Sharing out the kinetic energy in HeH₂³⁺ as a bent triatomic

Nuclei 1–3, of charges 1, 2, 1, are fixed in the xy plane with R₁₂ = 3, R₂₃ = 3 and an angle of 45° at 2, which the x axis bisects. An electron in ℝ³, at distances r₁, r₂, r₃ from them, has H = −½Δ − 1/r₁ − 2/r₂ − 1/r₃ in atomic units. How well do fragments of fewer than 3 nuclei bound its ground energy E from below?

Bounds are rounded outwards (lower ones down, upper ones up). Gaps, and the percentages of them closed, come from the printed bounds.

The point group C₂v makes the sites within {1,3} equivalent. The distances are
site | to 1 | to 2 | to 3
1 | 0 | 3 | 2.30
2 | 3 | 0 | 3

If H is an average of Hamiltonians with charges on fewer sites, E is at least the average of their ground energies, since H's ground state is a trial state for each of these fragments. If each fragment's weight is shared among its images under C₂v, it's enough to match the total charges 2 on {1,3} and 2 on {2}. Single atoms do best with charge 4 each and the weights 1/2 and 1/2, which gives E ≥ −8. For more sites, a search with linear programs picks weights, and charges in steps of 0.25. Pairs are certified in spheroidal coordinates.

With all pairs:
−½Δ − 2/r₁ − 2/r₂ (sites 3 apart) ≥ −2.715, weight 1
Its images average to H, so E ≥ −2.715.

All 3 nuclei together, with 16 Sturmian shells each, give −2.684 ≤ E ≤ −2.660 in 1.5 s. Gaps are measured from −2.660.
fragments | site sets tried | lower | gap/(−E) | previous gap closed | time
atoms | 2 | −8 | 201% | – | –
all pairs | 2 | −2.715 | 2.1% | 99% | 0.1 s

By weight, the chosen pairs are 3.00 apart, against 2.77 over all 3 pairs. Searching again without one pair and its equivalents takes −2.715 to −4.954 for {1,2}. The pair bound lets each fragment choose its own state, with these uncertified moments:
state | ⟨−½Δ⟩ | ⟨1/r⟩ at 1,3 | ⟨1/r⟩ at 2
{1,2}, charges 2, 2 | 1.83 | 1.14 | 1.14
all 3 | 2.0 | 0.342 | 1.98

The nuclei repel by at least 1.768, so the −2.715 from all pairs, unlike the atoms' bound, puts this geometry above −2, the energy of He⁺ and 2 distant bare nuclei.